The anatomy of a DQG certificate for arsabenzene (C₅H₅As), (10e, 10o)

The model geometry is planar C2v, with these bond lengths in Å: C1–C2, C1–C5 1.39; C2–C3, C4–C5 1.38; C3–As, C4–As 1.85; C1–H1 1.08; C2–H2, C5–H5 1.08; C3–H3, C4–H4 1.09. Angles: C5–C1–C2 124°, C3–C2–C1 124°, H2–C2–C1 117°, H3–C3–C2 117°. H is the Coulomb Hamiltonian of 10 electrons in the 10 natural orbitals of a ¹A₁ CASSCF/def2-SVP solution, with 29 inner orbitals (16 a₁, 1 a₂, 3 b₁, 9 b₂) kept full. This finite model is defined by its integrals in double precision, and its lower bounds say nothing about the continuum.

Orbitals (C2v labels; main atomic weights):
1 (b₂): σ(C2–C3, C4–C5); C2/C3/C4/C5 2p 74%, C2/C3/C4/C5 2s 24%
2 (a₁): σ(C2–C3, C4–C5); C3/C4 2p 39%, C2/C5 2p 38%
3 (b₁): π(C–C, C–As); C2/C5 2p 40%, C3/C4 2p 30%
4 (a₂): π(C2–C3, C4–C5); C3/C4 2p 51%, C2/C5 2p 48%
5 (b₁): π(C–C, C–As); As 4p 42%, C1 2p 29%
6 (b₁): π*(C–C, C–As); As 4p 40%, C1 2p 29%, C3/C4 2p 23%
7 (a₂): π*(C2–C3, C4–C5); C2/C5 2p 52%, C3/C4 2p 48%
8 (b₁): π*(C–C, C–As); C1/C2/C5 2p 63%, C3/C4 2p 29%
9 (b₂): σ*(C2–C3, C4–C5); C2/C3/C4/C5 2p 53%, C2/C5 2s 23%
10 (a₁): σ*(C2–C3, C4–C5); C2/C5 2p 28%, C3/C4 2p 28%, C3/C4 2s 21%

The determinant Φ with occupations |2222200000⟩ lies at −2426.0007 hartree. E is H's lowest singlet eigenvalue, in millihartree (mEh) from there, and −E will be called the correlation energy. Which spin and symmetry blocks of the D, Q and G conditions carry the lower bound, and which squares hold its slack?

Energy bounds are rounded outwards (lower ones down, upper ones up). The gaps and percentages that follow come from the printed numbers, except the channels' shares in Φ and Ψ, which are rounded to add up to 100%.

⟨H⟩ is linear in the one- and two-electron density matrices (the moments), so its minimum under conditions that every state obeys is a lower bound, here certified in interval arithmetic. The minimizing moments are called the optimum. With annihilators a, occupations n = a†a and their total N, ⟨B†B⟩ ≥ 0 for any linear combination B of monomials aa (D), a†a† (Q) or a†a (G). For aaa (T1) or a†aa (T2), the three-electron terms cancel in ⟨B†B + BB†⟩ ≥ 0. T2′ is ⟨B†B + CC†⟩ ≥ 0, where C is of type a†aa and B adds single annihilators to it. The moments are spin-invariant, and obey the sum rules ⟨X(N − 10)⟩ = ⟨XS_z⟩ = 0 for X = 1 or a†a. So the 10 electrons form 15 singlet and 30 triplet pairs, as do the 10 holes. The singlet operators are P(p,q) = (a_p↑a_q↓ + a_q↑a_p↓)/√2, P(p,p) = a_p↑a_p↓ and C(p,q) = (a†_p↑a_q↑ + a†_p↓a_q↓)/√2, and the triplets are represented by R(p,q) = a_p↑a_q↑ and M(p,q) = a†_p↑a_q↓. Each condition thus splits into a singlet and a triplet channel, which are matrices with a row for each operator.

Full CI (4,956 ¹A₁ functions) gives a state Ψ with the leading weights |2222200000⟩ 0.858, |2222020000⟩ 0.038, |2221111000⟩ 0.029, |2220202000⟩ 0.013, |2212110100⟩ 0.012, |2211201100⟩ 0.011 and occupations 1.984, 1.983, 1.956, 1.910, 1.870, 0.133, 0.090, 0.041, 0.017, 0.016. Ψ proves E ≤ −123.660 and is numerically exact, so a lower bound's gap to that is its own slack. DQG gives E ≥ −145.5 in 0.3 s, a gap of 21.84 mEh, or 18% of the correlation energy.

The multipliers found write H − L = Σ w B†B, with L the bound and w ≥ 0 in mEh, up to the sum rules and the spin average. So in Φ the squares add up to −L = 145.5 mEh. These are the largest, with the leading terms of each normalized B (all such details are uncertified).
block | terms of B that annihilate Φ | its other terms | w | ⟨B†B⟩ in Φ | product
G singlet A₁ | 0.65 C(2,10) + 0.65 C(1,9) − 0.22 C(4,7) + … | −0.12 C(7,4) + 0.06 C(9,1) + 0.06 C(10,2) − 0.06 C(8,3) + 0.03 C(3,3) + … | 1264 | 0.026 | 32.9
G singlet B₂ | 0.68 C(1,10) + 0.67 C(2,9) − 0.18 C(4,8) + … | −0.09 C(8,4) − 0.08 C(7,3) + 0.06 C(9,2) + 0.06 C(10,1) − 0.02 C(6,4) | 1191 | 0.021 | 25.0
G singlet B₂ | 0.41 C(9,10) + 0.41 C(10,9) + 0.40 C(1,2) + … | −0.06 C(7,5) + 0.06 C(6,4) | 1646 | 0.0072 | 11.9
G triplet A₁ | 0.68 M(1,9) + 0.68 M(2,10) − 0.21 M(3,8) + … | 0.06 M(7,4) − 0.05 M(9,1) − 0.05 M(10,2) − 0.05 M(6,5) + 0.04 M(8,3) + … | 547 | 0.013 | 7.11
That is 53% of the sum.

In Ψ they add up to the gap, and the bound would be exact if every B annihilated Ψ. These are the largest there.
block | terms of B that annihilate Φ | its other terms | w | ⟨B†B⟩ in Ψ | product
G singlet B₂ | 0.41 C(9,10) + 0.41 C(10,9) + 0.40 C(1,2) + … | −0.06 C(7,5) + 0.06 C(6,4) | 1646 | 0.00087 | 1.43
Q triplet A₁ | 0.59 R†(5,6) − 0.48 R†(4,7) − 0.42 R†(3,8) + … | none above 0.01 | 219 | 0.0044 | 0.964
G singlet A₁ | 0.42 C(4,7) + 0.31 C(6,8) − 0.31 C(3,5) + … | −0.20 C(5,5) + 0.18 C(1,1) + 0.17 C(2,2) − 0.14 C(3,3) + 0.07 C(6,5) + … | 386 | 0.0024 | 0.926
D triplet A₁ | 0.68 R(2,10) + 0.66 R(1,9) − 0.22 R(3,8) + … | none above 0.01 | 1144 | 0.00078 | 0.892
That is 19% of the sum.

Each channel's share of those two sums, over all its squares before rounding, and the bound without it:
channel | rows | in Φ | in Ψ | E ≥ without it | factor on the gap
D singlet | 55 | 9% | 7% | −149.4 | ×1.18
D triplet | 45 | < 1% | 7% | −147.0 | ×1.07
Q singlet | 55 | 9% | 7% | −150.1 | ×1.21
Q triplet | 45 | < 1% | 6% | −145.6 | ×1.00
G singlet | 100 | 64% | 48% | −1755 | ×74.7
G triplet | 100 | 18% | 25% | −163.8 | ×1.84

Without the G singlet, the optimum violates G, for example on orbitals 1, 2 [σ(C2–C3, C4–C5)]. Take B₁ = a†₁↑a₂↑ and B₂ = a†₁↓a₂↓.
rounded mean of | Ψ | optimum
B₁†B₁ = (1−n₁↑)n₂↑ = n₂↑ − n₁↑n₂↑ | 0.008 | −0.120
B₂†B₂ = (1−n₁↓)n₂↓ = n₂↓ − n₁↓n₂↓ | 0.008 | −0.120
B₁†B₂ = a†₂↑a₁↑a†₁↓a₂↓ = −a†₁↓a†₂↑a₂↓a₁↑ | 0.002 | −0.310
The last column's −0.120 for B₁ is already impossible, and the cross term makes it worse. For B = B₁ + B₂, ⟨B†B⟩ = −0.120 − 0.120 − 2×0.310 = −0.860, against 0.020 in Ψ.

Without the G triplet, the optimum violates G, for example on orbitals 6, 8 [π*(C–C, C–As)]. Take B₁ = a†₈↑a₆↓ and B₂ = a†₆↑a₈↓.
rounded mean of | Ψ | optimum
B₁†B₁ = n₆↓(1−n₈↑) = n₆↓ − n₆↓n₈↑ | 0.059 | 0.041
B₂†B₂ = (1−n₆↑)n₈↓ = n₈↓ − n₆↑n₈↓ | 0.013 | −0.001
B₁†B₂ = a†₆↓a₈↑a†₆↑a₈↓ = −a†₆↑a†₆↓a₈↓a₈↑ | −0.007 | −0.016
The last column's −0.001 for B₂ is already impossible, and the cross term makes it worse. For B = B₁ + 2B₂, ⟨B†B⟩ = 0.041 − 4×0.001 − 4×0.016 = −0.027, against 0.083 in Ψ.

Without the Q singlet, the optimum violates Q, for example on orbitals 1 [σ(C2–C3, C4–C5)], 5 [π(C–C, C–As)] and 6 [π*(C–C, C–As)]. Take B₁ = a†₆↑a†₆↓, B₂ = a†₅↑a†₅↓ and B₃ = a†₁↑a†₁↓.
rounded mean of | Ψ | optimum
B₁†B₁ = (1−n₆↑)(1−n₆↓) = 1 − n₆↑ − n₆↓ + n₆↑n₆↓ | 0.911 | 0.910
B₂†B₂ = (1−n₅↑)(1−n₅↓) = 1 − n₅↑ − n₅↓ + n₅↑n₅↓ | 0.043 | 0.040
B₃†B₃ = (1−n₁↑)(1−n₁↓) = 1 − n₁↑ − n₁↓ + n₁↑n₁↓ | 0.002 | 0.005
B₁†B₂ = a₆↓a₆↑a†₅↑a†₅↓ = a†₅↑a†₅↓a₆↓a₆↑ | −0.193 | −0.186
B₁†B₃ = a₆↓a₆↑a†₁↑a†₁↓ = a†₁↑a†₁↓a₆↓a₆↑ | −0.005 | −0.077
B₂†B₃ = a₅↓a₅↑a†₁↑a†₁↓ = a†₁↑a†₁↓a₅↓a₅↑ | 0.001 | −0.010
For B = B₁ + 3B₂ + 3B₃, the last column gives ⟨B†B⟩ = 0.910 + 9×0.040 + 9×0.005 − 6×0.186 − 6×0.077 − 18×0.010 = −0.443, against 0.146 in Ψ.

Without the D singlet, the optimum violates D, for example on orbitals 5 [π(C–C, C–As)], 6 [π*(C–C, C–As)] and 10 [σ*(C2–C3, C4–C5)]. Take B₁ = a₅↓a₅↑, B₂ = a₆↓a₆↑ and B₃ = a₁₀↓a₁₀↑.
rounded mean of | Ψ | optimum
B₁†B₁ = n₅↑n₅↓ | 0.913 | 0.916
B₂†B₂ = n₆↑n₆↓ | 0.044 | 0.044
B₃†B₃ = n₁₀↑n₁₀↓ | 0.002 | 0.001
B₁†B₂ = a†₅↑a†₅↓a₆↓a₆↑ | −0.193 | −0.195
B₁†B₃ = a†₅↑a†₅↓a₁₀↓a₁₀↑ | 0.000 | −0.027
B₂†B₃ = a†₆↑a†₆↓a₁₀↓a₁₀↑ | 0.001 | −0.017
For B = B₁ + 3B₂ + 3B₃, the last column gives ⟨B†B⟩ = 0.916 + 9×0.044 + 9×0.001 − 6×0.195 − 6×0.027 − 18×0.017 = −0.317, against 0.187 in Ψ.

Without the D triplet, the optimum violates D, for example on orbitals 1, 2 [σ(C2–C3, C4–C5)] and 9, 10 [σ*(C2–C3, C4–C5)]. Take B₁ = a₉↑a₁↑ and B₂ = a₁₀↑a₂↑.
rounded mean of | Ψ | optimum
B₁†B₁ = n₁↑n₉↑ | 0.0042 | 0.0019
B₂†B₂ = n₂↑n₁₀↑ | 0.0040 | 0.0015
B₁†B₂ = a†₁↑a†₉↑a₁₀↑a₂↑ | −0.0035 | −0.0039
In the last column the cross term's size exceeds the Cauchy–Schwarz limit √(0.0019×0.0015) = 0.0017. For B = B₁ + B₂, ⟨B†B⟩ = 0.0019 + 0.0015 − 2×0.0039 = −0.0044, against 0.0012 in Ψ.

Dropping a single symmetry block of G gives these lower bounds, and factors on the gap.
symmetry | rows | singlet | triplet
A₁ | 28 | −586 (×21.2) | −158.6 (×1.60)
A₂ | 24 | −149.7 (×1.19) | −145.5 (×1.00)
B₁ | 24 | −150.1 (×1.21) | −145.5 (×1.00)
B₂ | 24 | −1115 (×45.4) | −154.8 (×1.43)

Adding three-index channels to DQG, one at a time:
added | rows | E ≥ | gap closed | seconds
T1 doublet | 330 | −131.40 | 65% | 0.8
T1 quartet | 120 | −141.09 | 20% | 0.4
T2′ doublet | 1010 | −124.807 | 95% | 5.1
T2′ quartet | 450 | −133.04 | 57% | 1.0
all four | 1910 | −124.795 | 95% | 7.8